Seven quantum particles joined as a network of 7 bonds: bounds from springs

Seven distinguishable particles of mass 1, except that number 3 has mass 2, move in the three-dimensional continuum at zero total momentum. They are bonded along 14, 15, 23, 36, 37, 47, 56, and H = Σpᵢ²/2mᵢ + Σ_bonds v(r), with ħ = 1. Bound the ground-state energy E for v = −1/r and v = r^(3/2).

Bounds are rounded outwards (lower ones down, upper ones up), and the constants in their formulas in the safe direction. Percentages come from the printed numbers.

If the kinetic energy is at least Σap², with each p conjugate to its bond, then E is at least the sum of the lowest levels e(a) of ap² + v. The naive split divides each particle's 1/2m equally among its bonds. Any springs kr²/2 on the bonds give a split that wastes nothing: if their ground state has ⟨r²⟩ = (3/2)D on a bond, then a = kD²/2 and p = Σₗ⟨rₗ·r⟩pₗ/⟨r²⟩ (optimized Hall–Post). In the tables D, a and e are rounded down in turn, and sums count each bond of a row. For k = 1 the normal modes' z = ω² solve (z − 1)(z − 3)(2z⁴ − 17z³ + 48z² − 51z + 16) = 0, and are 0.536, 1, 1.45, 2.68, 3, 3.83, so Σω = ΣD ≈ 8.26.
bonds | naive a | D | a
14, 15 | 1/4 + 1/4 = 1/2 | 1.243451 | 0.773085
23 | 1/2 + 1/12 = 7/12 | 1.189432 | 0.707374
36, 37 | 1/12 + 1/4 = 1/3 | 1.058381 | 0.560085
47, 56 | 1/4 + 1/4 = 1/2 | 1.235515 | 0.763248

For v = −1/r, scaling gives e(a) = −0.25/a. The best springs obey k ∝ 1/D^(3/2), solved by iteration (0.06 s) and rounded.
bond | naive e | e at k = 1 | tuned k | D | a | e
14 (×2) | −0.5000 | −0.3234 | 0.54 | 1.6663 | 0.7496 | −0.3336
23 | −0.4286 | −0.3535 | 0.66 | 1.4554 | 0.6990 | −0.3577
36 (×2) | −0.7500 | −0.4464 | 1 | 1.1028 | 0.6080 | −0.4112
47 (×2) | −0.5000 | −0.3276 | 0.59 | 1.5714 | 0.7284 | −0.3433
Summing over bonds gives E ≥ −3.9286 (naive), −2.5483 (k = 1) and −2.5339 (tuned k). Parabolas α + 0.0484 kr²/2 that touch v lie above it, so envelope theory gives Σα + (3/2)Σω ≤ −3.3764 + 10.2305 × √0.0484, and E ≤ −1.1256. A Gaussian with variances sD has ⟨H⟩ ≤ 2.5577/s − 4.6900/√s, so E ≤ −2.1499 at s = 1.19. Write it as exp(−ρ²/4s). Any function of this hyperradius ρ sees at most −0.56838∇² − 19.055/ρ in 18 dimensions, the operator that reproduces those terms, so E ≤ −2.2104.
Thus −2.5339 ≤ E ≤ −2.2104. Relative to the best upper bound, the three splits fall short by 78%, 15% and 15%, and the envelope misses by 49%. Tuning the springs closes 4% of the gap left at k = 1.

For v = r^(3/2), scaling gives e(a) ≥ 2.70809 a^(3/7). The best springs obey k ∝ 1/D^(1/4), solved by iteration (0.05 s) and rounded.
bond | naive e | e at k = 1 | tuned k | D | a | e
14 (×2) | 2.012 | 2.425272 | 0.96 | 1.268168 | 0.771960 | 2.423759
23 | 2.149 | 2.334677 | 0.97 | 1.207176 | 0.706777 | 2.333833
36 (×2) | 1.691 | 2.112379 | 1 | 1.062080 | 0.564006 | 2.118704
47 (×2) | 2.012 | 2.411998 | 0.96 | 1.258359 | 0.760064 | 2.407680
Summing over bonds gives E ≥ 13.579 (naive), 16.233975 (k = 1) and 16.234119 (tuned k). Parabolas α + 1.39 kr²/2 that touch v lie above it, so envelope theory gives Σα + (3/2)Σω ≤ 2.393 + 12.220 × √1.39, and E ≤ 16.801. A Gaussian with variances sD has ⟨H⟩ ≤ 3.05478/s + 17.2231 s^(3/4), so E ≤ 16.248 at s = 0.439. Functions of its hyperradius see at most −0.678840∇² + 1.99131 ρ^(3/2) in 18 dimensions, so E ≤ 16.245.
Thus 16.234119 ≤ E ≤ 16.245. Relative to the best upper bound, the three splits fall short by 16%, 0.068% and 0.067%, and the envelope misses by 3.4%. Tuning the springs closes 1% of the gap left at k = 1.